The saturation field of the spin-½ Heisenberg ladder with unequal legs, and with four-spin exchange

Each cell n ∈ ℤ has spins aₙ and bₙ of length ½ (ħ = 1), and

H = H₀ − h Sᶻ_total, with H₀ = Σₙ [aₙ·aₙ₊₁ + 0.5 bₙ·bₙ₊₁ + 0.75 aₙ·bₙ − 4 (aₙ·aₙ₊₁)(bₙ·bₙ₊₁)].

Bracket h_sat, the least h at which the polarized state is a ground state.

Bounds, and their ratios to the one-magnon threshold h₁, are rounded outwards (lower ones down, upper ones up). Those ratios and the excesses come from the printed numbers.

The polarized state has ⟨H₀⟩ = 1/4 + 0.5 × 1/4 + 0.75 × 1/4 − 4 × 1/16 = 0.3125 per cell. A magnon (one spin lowered by a step) of momentum k costs an eigenvalue of h + T, where the Hermitian matrix T has

T_aa = −0.375, T_bb = 0.125 − 0.5 cos k, T_ab = 0.375.

With u = cos k, det(h + T) = h² − 0.5uh − 0.25h + 0.1875u − 0.1875. This is h(h − 0.75) at k = 0 and (h − 0.5)(h + 0.75) at k = π. Over all k, the largest root in h occurs at k = 0. Below it a magnon lowers the energy, so h_sat ≥ h₁ = 0.75, where det(h + T) = −0.1875(u − 1).

N magnons that change H₀ by E prove h_sat ≥ −E/N. On Bloch sums of the magnon pairs a₁b₁, a₁a₂, a₁b₂ and b₁a₂ with momentum 0, H₀ changes by [[−3.5, 0, 1.75, 1.75], [0, −0.75, 0.375, 0.375], [1.75, 0.375, −1.25, −1], [1.75, 0.375, −1, −1.25]], with lowest level at most −5.4503, so h_sat ≥ 2.7251, above h₁. Each row below limits the span from the first magnon to the last, in sites ordered a₁, b₁, a₂, …, which cramps the larger N.

N | greatest span | states | momentum | mean span | h_sat ≥ | above h₁?
2 | 48 | 96 | 0 | 1.4 | 2.73803 | yes
3 | 24 | 552 | 0 | 6.2 | 2.10129 | yes
4 | 16 | 1120 | 0 | 9.7 | 2.65276 | yes
5 | 12 | 990 | 0 | 8.8 | 2.24353 | yes
6 | 12 | 1584 | 0 | 10.0 | 2.26528 | yes

The two magnons favour a₁b₁ (60%), a₁b₂ (19%) and b₁a₂ (19%), with the rest spread over other configurations.

From above, H is the sum of the translates of

K = a₁·a₂ + (1/2) b₁·b₂ + (3/8) (a₁·b₁ + a₂·b₂) − 4 (a₁·a₂)(b₁·b₂) − h[(1/2) (aᶻ₁ + aᶻ₂ + bᶻ₁ + bᶻ₂)],

whose polarized state lies below all its states with 1, 2, 3 and 4 magnons beyond h ≈ 0.750, 3.721, 0.250 and 0.000, so h_sat ≤ 3.721. Longer runs of sites, and added terms that cancel between translates, give these upper bounds:

best cluster tried of each length | equal shares | best terms added | excess over 2.73803 | time
a₁…b₂ | 3.721 | 3.721 | 36% | 0.05 s
a₁…a₃ | 4.043 | 2.927 | 6.9% | 0.07 s
a₁…b₃ | 3.407 | 2.787 | 1.8% | 0.09 s
b₁…b₄ | 3.732 | 2.7406 | 0.094% | 0.09 s
a₁…b₄ | 3.265 | 2.7406 | 0.094% | 0.2 s
a₁…a₅ | 3.389 | 2.73818 | 0.0055% | 2 s

So 2.73803 ≤ h_sat ≤ 2.73818, which is 3.6 to 3.7 times h₁. The lower bound comes from the row with N = 2 and greatest span 48, and the upper from the row a₁…a₅, by separate certificates that are not printed.

With coupling g on (aₙ·aₙ₊₁)(bₙ·bₙ₊₁), and 2, 3 and 4 magnons kept within spans of only 32, 16 and 10 sites, which can understate or hide their binding:

g | h₁ | reached at | from 2 to 4 magnons | best upper bound on a₁…b₄
−1 | 2 | k = π | not needed | 2.0001
−2 | 1.5 | k = π | 2.1225 (N = 2) | 2.1295
−6 | 0.75 | k = 0 | 3.4023 (N = 2) | 3.4156
−8 | 0.75 | k = 0 | 4.0809 (N = 2) | 4.1064
−12 | 0.75 | k = 0 | 5.4538 (N = 2) | 5.5040